Five particles with a power-law potential in one dimension: the lowest level of each permutation symmetry

Five particles of equal mass move in the one-dimensional continuum at zero total momentum, with H = Σpᵢ²/2m + Σv(rᵢⱼ) over 10 pairs and v(r) = r⁴. Units are ħ = m = 1. Functions of their positions are sorted by Young diagrams, from the symmetric [5] to the antisymmetric [1,1,1,1,1]. Bound the bottom E of the spectrum for each diagram. Which orderings follow?

Bounds and ranges are rounded outwards (lower ends down, upper ends up). Gaps come from the printed numbers.

Pairs. At zero total momentum H is the sum over pairs of ap² + v with a = 2/5 (Hall–Post), so an even pair is above that operator's lowest even level, and an odd pair above its lowest odd one. These are at least 0.575 and 2.062. On average, even pairs outnumber odd ones by the diagram's content, Σ(column − row).
Stars. H is also half the sum, over each choice of a central particle, of the others moving independently around it in ap² + v with a = 1/4 (Lévy-Leblond). They must fill its levels as if each column of the diagram were one kind of fermion. Let Fₙ be the sum of the lowest n, and F′ₙ the same for particles that must vanish at the centre, which see each odd level twice. A column of length n then contributes [(5 − n)Fₙ + nF′ₙ₋₁]/2. The lowest states are at or above 0.420, 1.507, 2.958, 4.621 and 6.453.
diagram | content | even, odd pairs | pairs: E ≥ | star sum | stars: E ≥
[5] | 10 | 10, 0 | 5.75 | 10 F₁ | 4.20
[4,1] | 5 | 7.5, 2.5 | 9.46 | 1.5 F₂ + F′₁ + 6 F₁ | 6.91
[3,2] | 2 | 6, 4 | 11.69 | 3 F₂ + 2 F′₁ + 2 F₁ | 9.63
[3,1,1] | 0 | 5, 5 | 13.18 | F₃ + 1.5 F′₂ + 4 F₁ | 11.08
[2,2,1] | −2 | 4, 6 | 14.67 | F₃ + 1.5 F′₂ + 1.5 F₂ + F′₁ | 13.80
[2,1,1,1] | −5 | 2.5, 7.5 | 16.90 | 0.5 F₄ + 2 F′₃ + 2 F₁ | 20.86
[1,1,1,1,1] | −10 | 0, 10 | 20.62 | 2.5 F′₄ | 30.64
Stars beat pairs for [2,1,1,1] and [1,1,1,1,1].

Upper bounds come from one determinant for each column, a product that has exactly that symmetry because the columns fill nested sets of oscillator orbitals, the lowest being exp(−r²/2s). With Q quanta, their internal kinetic energy is (Q + 2)/2s, and their potential energy is a sum of Talmi integrals Iₖ, the means of v in the densities r²ᵏ exp(−r²/2s). As v is convex in r², any tangent α + λr² lies below it, and that solvable problem bounds E from the same side (envelope theory). The gap to the best lower bound is relative to the trial state's kinetic energy.
diagram | Q | ⟨V⟩ | s | E ≤ | envelope: E ≥ | gap
[5] | 0 | 10I₀ | 0.255 | 5.88 | 4.07 | 3.3%
[4,1] | 1 | (15/2)I₀ + (5/2)I₁ | 0.232 | 9.70 | 6.99 | 3.7%
[3,2] | 2 | (23/4)I₀ + (7/2)I₁ + (3/4)I₂ | 0.218 | 13.74 | 10.25 | 22%
[3,1,1] | 3 | (19/4)I₀ + (39/8)I₁ − (3/2)I₂ + (15/8)I₃ | 0.201 | 18.62 | 13.81 | 39%
[2,2,1] | 4 | (57/16)I₀ + (91/16)I₁ − (33/16)I₂ + (45/16)I₃ | 0.195 | 23.03 | 17.61 | 35%
[2,1,1,1] | 6 | (35/16)I₀ + (535/64)I₁ − (75/8)I₂ + (475/32)I₃ − (175/16)I₄ + (315/64)I₅ | 0.177 | 33.88 | 25.85 | 36%
[1,1,1,1,1] | 10 | a sum up to I₇ | 0.159 | 56.70 | 44.39 | 33%

What follows. The bounds order 20 of the 21 pairs of diagrams, through chains of these steps: [5] is below [4,1]; [4,1] is below [3,2]; [3,2] is below [3,1,1] and [2,2,1]; [3,1,1] and [2,2,1] are below [2,1,1,1]; [2,1,1,1] is below [1,1,1,1,1]. The step from [5] to [4,1] costs between 3.58 and 3.95.